Lowest level of a quantum-well structure with 150 meV barriers

In this cross-section the outer rectangles reach to infinity. The inner columns are 3 and 5 nm wide, and the inner row is 8 nm high.

  1    2   [3]   4
  5   [6]  [7]   8
  9   10   11   12

Brackets mark the well material, with V = 0 and effective mass m = 0.067. Elsewhere V = 150 meV and m = 0.084. Bound the lowest level E of −∇·c∇ + V in the plane, where c = (38.1/m) meV·nm², and its binding energy below the continuum of the quantum wells. Where is the coarse lower bound's slack?

Bounds, including those on the binding energy, are rounded outwards (lower ones down, upper ones up). Gaps and binding energies come from the printed bounds.

In meV and nm, c = 568.7 in the well and 453.6 outside. Motion along any one column or row costs at least that line's one-dimensional lowest level ε.

line | well widths | ε ≥
column 1, 5, 9 | no well | 150
column 2, 6, 10 | 8 nm | 36.1
column 3, 7, 11 | unbounded | 0
column 4, 8, 12 | no well | 150
row 1, 2, 3, 4 | 5 nm | 61.3
row 5, 6, 7, 8 | 8 nm | 36.1
row 9, 10, 11, 12 | no well | 150

The outermost lines put the continuum's edge between 61.3288 and 61.3289. With ε as the potential along the other axis, and the smaller c throughout, the adiabatic bound is E ≥ 42.4 by columns and 55.4 by rows. Hard walls around an 8×8 nm rectangle give E ≤ 568.7×π²/32 ≤ 175.5, too high to show binding.

Hersch's method gives each shared border its own number p, and adds p∫ψ² over that border to the energy on one side and −p∫ψ² on the other, which changes nothing in total. Each rectangle then separates into intervals with these Robin coefficients at their ends (c∂ψ/∂n + pψ = 0), and E is at least the lowest rectangle's level. The table gives each interval's two coefficients and its ground state, with rounded constants and coordinates measured within the rectangle, and adds up the exact levels, each rounded down.

rectangle | x ends: ground state | y ends: ground state | level ≥
1 | (open, −182): exp(0.401x) | (−94, open): exp(−0.207y) | 150 − 73.1 − 19.5 = 57.4
2 | (182, −187): cosh(0.413x + 2.1) | (−82, open): exp(−0.181y) | 150 − 77.5 − 14.9 = 57.6
3 | (187, 204): cos(0.325x − 0.79) | (−40, open): exp(−0.0703y) | 60.1 − 2.9 = 57.2
4 | (−204, open): exp(−0.450x) | (−21, open): exp(−0.0463y) | 150 − 91.8 − 1.0 = 57.2
5 | (open, −227): exp(0.500x) | (153, 94): sin(0.219y + 0.58) | 150 − 113.7 + 21.7 = 58.0
6 | (227, −45): sin(0.237x + 0.54) | (231, 82): sin(0.211y + 0.48) | 32.0 + 25.3 = 57.3
7 | (45, 219): sin(0.256(5−x) + 0.59) | (229, 40): sin(0.187y + 0.43) | 37.4 + 19.8 = 57.2
8 | (−219, open): exp(−0.483x) | (150, 21): sin(0.170y + 0.48) | 150 − 105.8 + 13.1 = 57.3
9 | (open, −136): exp(0.300x) | (open, −153): exp(0.337y) | 150 − 40.8 − 51.7 = 57.5
10 | (136, −21): cos(0.237x − 0.90) | (open, −231): exp(0.509y) | 150 + 25.3 − 117.7 = 57.6
11 | (21, 139): cos(0.227x − 0.20) | (open, −229): exp(0.505y) | 150 + 23.3 − 115.7 = 57.6
12 | (−139, open): exp(−0.306x) | (open, −150): exp(0.331y) | 150 − 42.6 − 49.7 = 57.7

Hence E ≥ 57.2, set by rectangles 3, 4 and 7. Subdividing tightens this. Each row below uses the optimal p on its grid for the lower bound, and Rayleigh–Ritz with piecewise biquadratic functions for the upper one. Those end in exponential tails.

parts per inner side | per open side | numbers p | lower | upper | gap/binding | time
1 | 1 | 17 | 57.36 | 58.99 | 49% | 8 ms
2 | 2 | 82 | 57.86 | 58.15 | 8.8% | 20 ms
4 | 4 | 356 | 57.986 | 58.042 | 1.7% | 40 ms
8 | 8 | 1480 | 58.018 | 58.033 | 0.45% | 0.2 s
16 | 17 | 6484 | 58.0278 | 58.0312 | 0.10% | 1.0 s

It binds by 3.2976 to 3.3011 meV (the table divides by the first), where the adiabatic bound allows 6.0 and the certificate 4.2.

With undivided rectangles, the best p makes all 12 levels equal, and their Lagrange multipliers act as probabilities. On the best trial state the 12 inequalities have a total slack of 58.0312 − 57.36 ≈ 0.67. The shares, uncertified, are:

rectangle | multiplier | trial probability | slack
3 | 35.2% | 34.5% | 21.8%
7 | 33.2% | 34.4% | 17.2%
6 | 15.3% | 14.4% | 12.9%
2 | 4.8% | 5.3% | 40.2%
4 | 4.4% | 4.1% | 1.5%
8 | 2.7% | 3.0% | 0.6%
5 | 2.2% | 2.0% | 0.8%
11 | 1.0% | 1.1% | 0.3%
1 | 0.5% | 0.5% | 2.2%
10 | 0.5% | 0.5% | 0.4%
12 | 0.1% | 0.1% | 1.1%
9 | 0.1% | 0.1% | 1.0%